NH⁷⁺ at a bond length of 0.2: bounding the mean distance from the nucleus of charge 7 from both sides by a moment bootstrap

An electron moves around two fixed nuclei on the z axis: A, of charge 7, at z = −0.1, and B, of charge 1, at z = 0.1. Its distances are a from A and b from B. E is the ground-state energy. In atomic units, without the constant Coulomb energy between A and B,
  H = −∇²/2 + V, with V = −7/a − 1/b.
Take it as known from a trial state that E ≤ −28.9034. The trial state's other means are not bounds, however. The task is to bound the mean distance from the nucleus of charge 7 in the exact state, without a basis set.

The configurations are |a − b| ≤ 0.2 ≤ a + b. Let c = (a² + b² − 0.04)/(2ab), the cosine of the angle between the directions to A and B. The lowest state is unique and has no nodes, so it is a function of a and b. With Δ = ∇²,
  |∇a|² = 1, |∇b|² = 1, ∇a·∇b = c, Δa = 2/a, Δb = 2/b.
The quantity to bound is the mean of O = a. In the trial state, which comes from a large variational calculation, this mean is about 0.206 (computed).

Let ψ be the lowest state, ⟨X⟩ the mean of X with weight |ψ|², and g = ∇ ln ψ. For any function f, ⟨f(H − E)⟩ = 0, which after integrating by parts reads
  ⟨f|g|²/2 + f(V − E) − Δf/4⟩ = 0.
For any vector field Y, integrating by parts gives
  ⟨Y·g + div Y/2⟩ = 0,
where div(h∇v) = ∇h·∇v + hΔv. Here Y and ∇f must stay bounded near the charges, have no jumps, and grow at most like a power, so that no boundary term is left. The bootstrap keeps a few of these identities, forgets that they come from a wave function, and allows any probability distribution of the configuration and of g that satisfies them. The bound is the most extreme mean of any allowed distribution. An identity that this distribution already satisfies can't improve it alone. One that it violates may not either, if other distributions tie with it. To prove a bound, add the identities with multipliers, so that f and Y become sums. Completing the square in g gives
  ⟨f(V − E) − Δf/4 + div Y/2 − |Y|²/(2f)⟩ ≤ 0, provided that f ≥ 0.
As f ≥ 0, this stays true with E raised to −28.9034. Call the function in these brackets U. Then if O + U ≥ C everywhere, ⟨O⟩ ≥ C, and if O − U ≤ C everywhere, ⟨O⟩ ≤ C. “Proved” means that this was verified rigorously for all configurations by Bernstein subdivision. Proved bounds are rounded outwards. Limits are for ε → 0⁺, and a vanishing probability can still add to a mean that is large there. The distributions are rounded, so they meet even the kept identities only to within about 3% of their terms.

Each round scans a list of 26 simple identities (27 for the upper bound) for single additions, taking each f with its matching Y. It also looks for groups, by adding all the identities up to some degree and, if they gain, dropping the least useful in turn. It sets aside additions that gain too little, are numerically doubtful, or would bring more than 6 new identities or 14 in all. Of the rest it keeps the one with the largest estimate of ln(old gap/new gap)/(n + 1), even if another has a better bound. Here n is the number of identities added, and the gap is to the trial state's mean of O. Any other additions shown are picked afterwards, and only if their bounds are worse and don't nearly tie. The tests on the distributions also come afterwards, and play no part in the choice.

First the lower bound. Start with (1), (2) and (3):
  (1) f = 1: ⟨|g|²⟩/2 − 7⟨1/a⟩ − ⟨1/b⟩ − E = 0.
  (2) Y = ∇a: ⟨∇a·g⟩ + ⟨1/a⟩ = 0.
  (3) Y = ∇b: ⟨∇b·g⟩ + ⟨1/b⟩ = 0.
With f = 0.004 and Y = 0.04∇a + 0.004∇b, ⟨O⟩ ≥ 0.092 is proved.

Round 1. Some of the candidate identities:
  (4) f = a: ⟨a|g|²⟩/2 − ⟨1/a⟩/2 − 7 − ⟨a/b⟩ − E⟨a⟩ = 0.
  (5) Y = a∇a: ⟨a∇a·g⟩ + 3/2 = 0.
  (6) Y = a∇b: ⟨a∇b·g⟩ + ⟨a/b⟩ + ⟨c⟩/2 = 0.
  (7) f = b²: ⟨b²|g|²⟩/2 − 3/2 − 7⟨b²/a⟩ − ⟨b⟩ − E⟨b²⟩ = 0.
  (8) Y = b²∇a: ⟨b²∇a·g⟩ + ⟨b²/a⟩ + ⟨bc⟩ = 0.
  (9) Y = b²∇b: ⟨b²∇b·g⟩ + 2⟨b⟩ = 0.
  (10) f = b: ⟨b|g|²⟩/2 − ⟨1/b⟩/2 − 1 − 7⟨b/a⟩ − E⟨b⟩ = 0.
  (11) Y = b∇a: ⟨b∇a·g⟩ + ⟨b/a⟩ + ⟨c⟩/2 = 0.
  (12) f = ab²: ⟨ab²|g|²⟩/2 − 3⟨a⟩/2 − ⟨b²/a⟩/2 − ⟨ab⟩ − 7⟨b²⟩ − ⟨bc⟩ − E⟨ab²⟩ = 0.
  (13) Y = ab²∇a: ⟨ab²∇a·g⟩ + 3⟨b²⟩/2 + ⟨abc⟩ = 0.
  (14) Y = ab²∇b: ⟨ab²∇b·g⟩ + 2⟨ab⟩ + ⟨b²c⟩/2 = 0.
  (15) f = a²: ⟨a²|g|²⟩/2 − 3/2 − ⟨a²/b⟩ − 7⟨a⟩ − E⟨a²⟩ = 0.
  (16) Y = a²∇a: ⟨a²∇a·g⟩ + 2⟨a⟩ = 0.
  (17) Y = a²∇b: ⟨a²∇b·g⟩ + ⟨a²/b⟩ + ⟨ac⟩ = 0.
Adding identities to those kept so far would give (computed):
  (4), (5) and (6): ⟨O⟩ ≥ 0.143
  (7), (8) and (9): ⟨O⟩ ≥ 0.118
  (4), (10) and (11): ⟨O⟩ ≥ 0.162
  (12), (13) and (14): ⟨O⟩ ≥ 0.126
  (15), (16) and (17): ⟨O⟩ ≥ 0.114
Keep (4), (10) and (11). Leaving one of them out would give, for example (computed):
  (4) and (10) alone: ⟨O⟩ ≥ 0.102
  (10) and (11) alone: ⟨O⟩ ≥ 0.125
With f = 0.00975 − 0.011a + 0.0368b and Y = (0.056 + 0.3b)∇a + 0.0265∇b, ⟨O⟩ ≥ 0.161 is proved.
The allowed distribution with the smallest ⟨O⟩ is about this one (computed), which no wave function has:
  probability 0.71 at a = 0.123, b = 0.323 (on the axis, on the side of A), with g = −7.54∇a − 1.3∇b
  probability 0.15 at a = 0.238, b = 0.038 (on the axis, on the side of B), with g = −7.9∇a − 3.11∇b
  probability 0.14 at a = 0.0625, b = 0.1375 (between A and B, on the side of A), with g = −6.89∇a − 1.9∇b
  probability 0.03ε at a = 1/ε + 0.2, b = 1/ε (far away, on the axis, on the side of B), with g = −11.6∇a

Round 2. Some of the candidate identities, tested on this distribution with E = −28.9034:
  (18) Y = b∇b: ⟨b∇b·g⟩ + 3/2 = 0.
    Here the left side is −2.34 + 1.50 ≈ −0.84.
  (6) as above.
    Here the left side is −1.47 + 1.27 + 0.36 ≈ 0.16.
  (15) as above.
    Here the left side tends to +∞.
  (16) as above.
    Here the left side tends to −∞.
  (17) as above.
    Here the left side tends to −∞.
  (7) as above.
    Here the left side tends to +∞.
  (8) as above.
    Here the left side tends to −∞.
  (9) as above.
    Here the left side tends to −∞.
Adding identities to those kept so far would give (computed):
  (18): ⟨O⟩ ≥ 0.169
  (6): ⟨O⟩ ≥ 0.165
  (15), (16) and (17): ⟨O⟩ ≥ 0.180
  (7), (8) and (9): ⟨O⟩ ≥ 0.178
Keep (15), (16) and (17). Leaving one of them out would give, for example (computed):
  (15) and (17) alone: ⟨O⟩ ≥ 0.177
  (15) and (16) alone: ⟨O⟩ ≥ 0.168
With f = 0.0178 − 0.0207a + 0.029b + 0.004a² and Y = (0.115 + 0.2b − 0.23a²)∇a + (0.021 + 0.2a²)∇b, ⟨O⟩ ≥ 0.178 is proved.
The allowed distribution with the smallest ⟨O⟩ is about this one (computed), which no wave function has:
  probability 0.645 at a = 0.18, b = 0.38 (on the axis, on the side of A), with g = −7.28∇a − 1.1∇b
  probability 0.19 at a = 0.145, b = 0.055 (between A and B, on the side of B), with g = −7.35∇a − 1.5∇b
  probability 0.089 at a = 0.03, b = 0.23 (on the axis, on the side of A), with g = −6.74∇a − 0.89∇b
  probability 0.076 at a = 0.44, b = 0.24 (on the axis, on the side of B), with g = −7.21∇a − 3.64∇b

Round 3. Some of the candidate identities, tested on this distribution with E = −28.9034:
  (5) as above.
    Here the left side is −1.52 + 1.50 ≈ −0.02.
  (9) as above.
    Here the left side is −0.861 + 0.589 ≈ −0.272.
  (18) as above.
    Here the left side is −2.35 + 1.50 ≈ −0.85.
Adding identities to those kept so far would give (computed):
  (5): ⟨O⟩ ≥ 0.1835
  (9): ⟨O⟩ ≥ 0.1844
  (5) and (18): ⟨O⟩ ≥ 0.1936
  (18): ⟨O⟩ ≥ 0.1880
Keep (5) and (18). With f = 0.034697 − 0.0696a + 0.0228b + 0.02a² and Y = (0.198 − 0.34a + 0.21b + 0.02a²)∇a + (0.0322 − 0.03b + 0.02a²)∇b, ⟨O⟩ ≥ 0.1931 is proved.
The allowed distribution with the smallest ⟨O⟩ is about this one (computed), which no wave function has:
  probability 0.724 at a = 0.144, b = 0.223 (on the side of A), with g = −6.51∇a − 0.86∇b
  probability 0.24 at a = 0.32, b = 0.43 (on the side of A), with g = −7.48∇a − 0.88∇b
  probability 0.025 at a = 0.22, b = 0.02 (on the axis, on the side of B), with g = −6.17∇a − 1.6∇b
  probability 0.011 at a = 0.7, b = 0.5 (on the axis, on the side of B), with g = −10.4∇a − 3.76∇b
  probability 1.5ε at a = ε, b = 0.2 + ε (at A), with g = −6.11∇a − 0.67∇b

Round 4. Some of the candidate identities, tested on this distribution with E = −28.9034:
  (19) f = a³: ⟨a³|g|²⟩/2 − 3⟨a⟩ − ⟨a³/b⟩ − 7⟨a²⟩ − E⟨a³⟩ = 0.
    Here the left side is 0.708 − 0.583 − 0.049 − 0.323 + 0.407 ≈ 0.160.
  (20) Y = a³∇a: ⟨a³∇a·g⟩ + 5⟨a²⟩/2 = 0.
    Here the left side is −0.135 + 0.115 ≈ −0.020.
  (6) as above.
    Here the left side is −1.15 + 0.94 + 0.30 ≈ 0.09.
  (8) as above.
    Here the left side is −0.655 + 0.453 + 0.175 ≈ −0.027.
Adding identities to those kept so far would give (computed):
  (6), (19) and (20): ⟨O⟩ ≥ 0.1973
  (8): ⟨O⟩ ≥ 0.1938
  (6): ⟨O⟩ ≥ 0.1950
Keep (6), (19) and (20). Leaving one of them out would give, for example (computed):
  (19) and (20) alone: ⟨O⟩ ≥ 0.1955
  (6) and (19) alone: ⟨O⟩ ≥ 0.1951
With f = 0.0363 − 0.0035a + 0.0252b − 0.188a² + 0.15a³ and Y = (0.254 − 0.08a + 0.17b − 1.3a² + a³)∇a + (0.0235 + 0.08a − 0.02b + 0.06a²)∇b, ⟨O⟩ ≥ 0.1969 is proved.

Now the upper bound. Start with (1), (2) and (3).
No bound is found with these alone, so the search first adds (15), (16) and (17).
With f = 0.00071 + 0.1388a² and Y = (0.005 + 0.916a²)∇a + (0.00074 + 0.139a²)∇b, ⟨O⟩ ≤ 0.2106 is proved.
The allowed distribution with the largest ⟨O⟩ is about this one (computed), which no wave function has:
  probability 0.304 at a = 0.303, b = 0.503 (on the axis, on the side of A), with g = −6.62∇a − ∇b
  probability 0.22 at a = 0.075, b = 0.125 (between A and B, on the side of A), with g = −6.81∇a − ∇b
  probability 0.19 at a = 0.244, b = 0.444 (on the axis, on the side of A), with g = −6.63∇a − ∇b
  probability 0.13 at a = 0.065, b = 0.265 (on the axis, on the side of A), with g = −6.84∇a − ∇b
  probability 0.12 at a = 0.3, b = 0.1 (on the axis, on the side of B), with g = −6.62∇a − ∇b
  probability 0.036 at a = 0.34, b = 0.14 (on the axis, on the side of B), with g = −6.62∇a − ∇b

Round 1. Some of the candidate identities, tested on this distribution with E = −28.9034:
  (6) as above.
    Here the left side is −1.39 + 0.90 + 0.28 ≈ −0.21.
  (9) as above.
    Here the left side is −0.938 + 0.633 ≈ −0.305.
  (5) as above.
    Here the left side is −1.59 + 1.50 ≈ −0.09.
Adding identities to those kept so far would give (computed):
  (6): ⟨O⟩ ≤ 0.2098
  (9): ⟨O⟩ ≤ 0.2094
  (5): ⟨O⟩ ≤ 0.2100
Keep (9). With f = 0.002285 + 0.1312a² and Y = (0.016 + 0.83a²)∇a + (0.0012 + 0.16a² − 0.009b²)∇b, ⟨O⟩ ≤ 0.2096 is proved.
The allowed distribution with the largest ⟨O⟩ is about this one (computed), which no wave function has:
  probability 0.408 at a = 0.221, b = 0.397 (on the side of A), with g = −6.5∇a − 0.87∇b
  probability 0.35 at a = 0.12, b = 0.21 (on the side of A), with g = −6.7∇a − 0.74∇b
  probability 0.15 at a = 0.45, b = 0.25 (on the axis, on the side of B), with g = −6.38∇a − 1.1∇b
  probability 0.092 at a = 0.098, b = 0.102 (between A and B, on the side of A), with g = −6.76∇a − 0.75∇b
  probability 1.1ε at a = ε, b = 0.2 + ε (at A), with g = −7∇a − 0.37∇b
  probability 0.39ε at a = 0.2 + ε, b = ε (at B), with g = −6.53∇a − ∇b

Round 2. Some of the candidate identities, tested on this distribution with E = −28.9034:
  (6) as above.
    Here the left side is −1.22 + 0.86 + 0.29 ≈ −0.07.
  (19) as above.
    Here the left side is 0.517 − 0.626 − 0.073 − 0.394 + 0.542 ≈ −0.034.
  (20) as above.
    Here the left side is −0.139 + 0.141 ≈ 0.002.
  (21) Y = a³∇b: ⟨a³∇b·g⟩ + ⟨a³/b⟩ + 3⟨a²c⟩/2 = 0.
    Here the left side is −0.135 + 0.073 + 0.075 ≈ 0.013.
  (10) as above.
    Here the left side is 7.4 − 2.3 − 1.0 − 12.2 + 8.2 ≈ 0.1.
  (11) as above.
    Here the left side is −2.04 + 1.74 + 0.29 ≈ −0.01.
  (18) as above.
    Here the left side is −1.60 + 1.50 ≈ −0.10.
Adding identities to those kept so far would give (computed):
  (6): ⟨O⟩ ≤ 0.2090
  (19), (20) and (21): ⟨O⟩ ≤ 0.2078
  (10), (11) and (18): ⟨O⟩ ≤ 0.2093
Keep (19), (20) and (21). Leaving one of them out would give, for example (computed):
  (19) and (20) alone: no gain (meaning under about 1% of what is left to gain)
  (19) and (21) alone: ⟨O⟩ ≤ 0.2084
With f = 0.000085 + 0.1368a² + 0.002a³ and Y = (0.0006 + 0.99a² − 0.25a³)∇a + (0.0007 + 0.074a² − 0.012b² + 0.24a³)∇b, ⟨O⟩ ≤ 0.20783 is proved.
The allowed distribution with the largest ⟨O⟩ is about this one (computed), which no wave function has:
  probability 0.787 at a = 0.154, b = 0.214 (on the side of A), with g = −6.94∇a − 0.83∇b
  probability 0.091 at a = 0.39, b = 0.19 (on the axis, on the side of B), with g = −6.49∇a − 1.2∇b
  probability 0.084 at a = 0.46, b = 0.66 (on the axis, on the side of A), with g = −6.36∇a − 1.2∇b
  probability 0.029 at a = 0.41, b = 0.57 (on the side of A), with g = −6.45∇a − 1.1∇b
  probability 0.009 at a = 0.005, b = 0.205 (on the axis, on the side of A), with g = −7.07∇a − 2.23∇b
  probability 0.39ε at a = 0.2 + ε, b = ε (at B), with g = −6.85∇a − ∇b

Round 3. Some of the candidate identities, tested on this distribution with E = −28.9034:
  (5) as above.
    Here the left side is −1.54 + 1.50 ≈ −0.04.
  (11) as above.
    Here the left side is −1.92 + 1.67 + 0.28 ≈ 0.03.
  (22) Y = ab∇a: ⟨ab∇a·g⟩ + 3⟨b⟩/2 + ⟨ac⟩/2 = 0.
    Here the left side is −0.485 + 0.389 + 0.070 ≈ −0.026.
Adding identities to those kept so far would give (computed):
  (5): ⟨O⟩ ≤ 0.20757
  (11): no gain
  (22): ⟨O⟩ ≤ 0.20733
Keep (22). With f = 0.0000008 + 0.13285a² + 0.001a³ and Y = (0.00004 + 0.983a² − 0.03ab − 0.32a³)∇a + (0.000243 + 0.063a² − 0.007b² + 0.32a³)∇b, ⟨O⟩ ≤ 0.20738 is proved.
The allowed distribution with the largest ⟨O⟩ is about this one (computed), which no wave function has:
  probability 0.509 at a = 0.145, b = 0.224 (on the side of A), with g = −6.71∇a − 0.78∇b
  probability 0.3 at a = 0.266, b = 0.371 (on the side of A), with g = −6.43∇a − ∇b
  probability 0.085 at a = 0.037, b = 0.201 (on the side of A), with g = −6.27∇a − 0.34∇b
  probability 0.059 at a = 0.43, b = 0.63 (on the axis, on the side of A), with g = −6.01∇a − 1.4∇b
  probability 0.047 at a = 0.53, b = 0.33 (on the axis, on the side of B), with g = −5.96∇a − 1.7∇b
  probability 1.2ε at a = 0.2 + ε, b = ε (at B), with g = −6.91∇a − ∇b

Round 4. Some of the candidate identities, tested on this distribution with E = −28.9034:
  (23) Y = ab∇b: ⟨ab∇b·g⟩ + 3⟨a⟩/2 + ⟨bc⟩/2 = 0.
    Here the left side is −0.440 + 0.311 + 0.102 ≈ −0.027.
  (24) f = ab: ⟨ab|g|²⟩/2 − ⟨a/b⟩/2 − ⟨b/a⟩/2 − ⟨a⟩ − 7⟨b⟩ − ⟨c⟩/2 − E⟨ab⟩ = 0.
    Here the left side is 1.90 − 0.46 − 0.89 − 0.21 − 2.07 − 0.31 + 2.05 ≈ 0.01.
  (11) as above.
    Here the left side is −2.12 + 1.78 + 0.31 ≈ −0.03.
  (10) as above.
    Here the left side is 7.7 − 2.5 − 1.0 − 12.5 + 8.5 ≈ 0.2.
  (18) as above.
    Here the left side is −1.59 + 1.50 ≈ −0.09.
  (6) as above.
    Here the left side is −1.20 + 0.92 + 0.31 ≈ 0.03.
Adding identities to those kept so far would give (computed):
  (23) and (24): ⟨O⟩ ≤ 0.20700
  (11): no gain
  (10), (11) and (18): ⟨O⟩ ≤ 0.20720
  (6): no gain
Keep (23) and (24). Leaving one of them out would give, for example (computed):
  (23) alone: ⟨O⟩ ≤ 0.20724
  (24) alone: ⟨O⟩ ≤ 0.20731
With f = 0.00038 + 0.13951a² − 0.008ab and Y = (0.00202 + 1.066a² − 0.08ab − 0.38a³)∇a + (0.00061 + 0.038a² − 0.034ab + 0.002b² + 0.38a³)∇b, ⟨O⟩ ≤ 0.20705 is proved.

Together, 0.1969 ≤ ⟨O⟩ ≤ 0.20705.